The saturation field of the spin-1 Heisenberg J₁–J₂ chain with single-ion anisotropy

Each site n ∈ ℤ has a spin Sₙ of length 1 (ħ = 1), and

H = H₀ − h Sᶻ_total, with H₀ = Σₙ [Sₙ·Sₙ₊₁ + 0.5 Sₙ·Sₙ₊₂ − (Sᶻₙ)²].

Bracket h_sat, the least h at which the polarized state is a ground state.

Bounds and percentage ranges are rounded outwards (lower ends down, upper ends up). Excesses come from the printed numbers.

The polarized state has ⟨H₀⟩ = 1 + 0.5 × 1 − 1 = 0.5 per site. A magnon (one spin lowered by a step) of momentum k costs h + T(k), with T(k) = −2 + 2 cos k + cos 2k.

With u = cos k, h + T = h + 2u² + 2u − 3. This is h + 1 at k = 0 and h − 3 at k = π. Over all k, the largest root in h occurs at cos k = −1/2. Below it a magnon lowers the energy, so h_sat ≥ h₁ = 3.5, where h + T = 2(u + 0.5)².

For each spin let ν = s − Sᶻ and β = S⁺/√(2s). Then, summing the quadratic form over sites, H = const + β†(h + T)β + V, with

V = Σₙ [νₙνₙ₊₁ + 0.5 νₙνₙ₊₂ + (h − 4) νₙ(νₙ − 1)/2].

At h = 3.5, with |A|² = A†A, β†(h + T)β = Σₙ [(1/4) |S⁺ₙ + S⁺ₙ₊₁ + S⁺ₙ₊₂|²]. Magnons attract through νₙ(νₙ − 1), so h₁ might not suffice.

N magnons that change H₀ by E prove h_sat ≥ −E/N. A site named twice is lowered twice. On Bloch sums of the magnon pairs S₁S₁, S₁S₂, S₁S₃ and S₁S₄ with momentum 0, H₀ changes by [[−6, 2, 1, 0], [2, −2, 2, 1], [1, 2, −3.5, 2], [0, 1, 2, −4]], with lowest level at most −6.9684, so h_sat ≥ 3.4842, not yet above h₁. Each row below limits the span from the first magnon to the last, in sites, which cramps the larger N.

N | greatest span | states | momentum | mean span | h_sat ≥ | above h₁?
2 | 48 | 49 | 0 | 2.1 | 3.5337 | yes
3 | 24 | 324 | 0.67π | 12.4 | 3.5136 | yes
4 | 12 | 430 | 0 | 7.8 | 3.4947 | no
5 | 8 | 378 | π | 7.0 | 3.3491 | no
6 | 6 | 216 | 0 | 6.0 | 3.1810 | no

The two magnons favour S₁S₁ (53%), S₁S₄ (16%) and S₁S₂ (7.7%), with the rest spread over other configurations.

From above, H is the sum of the translates of

K = (1/2) (S₁·S₂ + S₂·S₃ + S₁·S₃) − (1/3) [(Sᶻ₁)² + (Sᶻ₂)² + (Sᶻ₃)²] − h[(1/3) (Sᶻ₁ + Sᶻ₂ + Sᶻ₃)],

whose polarized state lies below all its states with 1, 2, 3 and 4 magnons beyond h ≈ 3.500, 3.5865, 2.667 and 1.793 respectively (no larger number needs more than the highest of these), so h_sat ≤ 3.587. Longer runs of sites, and added terms that cancel between translates, give these upper bounds:

cluster | equal shares | best terms added | excess over 3.5337 | time
S₁S₂S₃ | 3.587 | 3.587 | 1.5% | 0.06 s
S₁…S₄ | 4.146 | 3.570 | 1.0% | 0.1 s
S₁…S₅ | 4.558 | 3.564 | 0.86% | 0.3 s

So 3.5337 ≤ h_sat ≤ 3.564, which exceeds h₁ by 0.96 to 1.83%. The lower bound comes from the row with N = 2 and greatest span 48, and the upper from the row S₁…S₅, by separate certificates that are not printed.

With coupling g on (Sᶻₙ)², and 2, 3 and 4 magnons kept within spans of only 32, 16 and 10 sites, which can understate or hide their binding:

g | h₁ | reached at | from 2 to 4 magnons | best upper bound on S₁…S₅
−0.25 | 4.25 | cos k = −1/2 | not needed | 4.2501
−0.5 | 4 | cos k = −1/2 | not needed | 4.0001
−1.5 | 3 | cos k = −1/2 | 3.4074 (N = 2) | 3.4447
−2 | 2.5 | cos k = −1/2 | 3.3447 (N = 2) | 3.3762
−3 | 1.5 | cos k = −1/2 | 3.2681 (N = 2) | 3.2922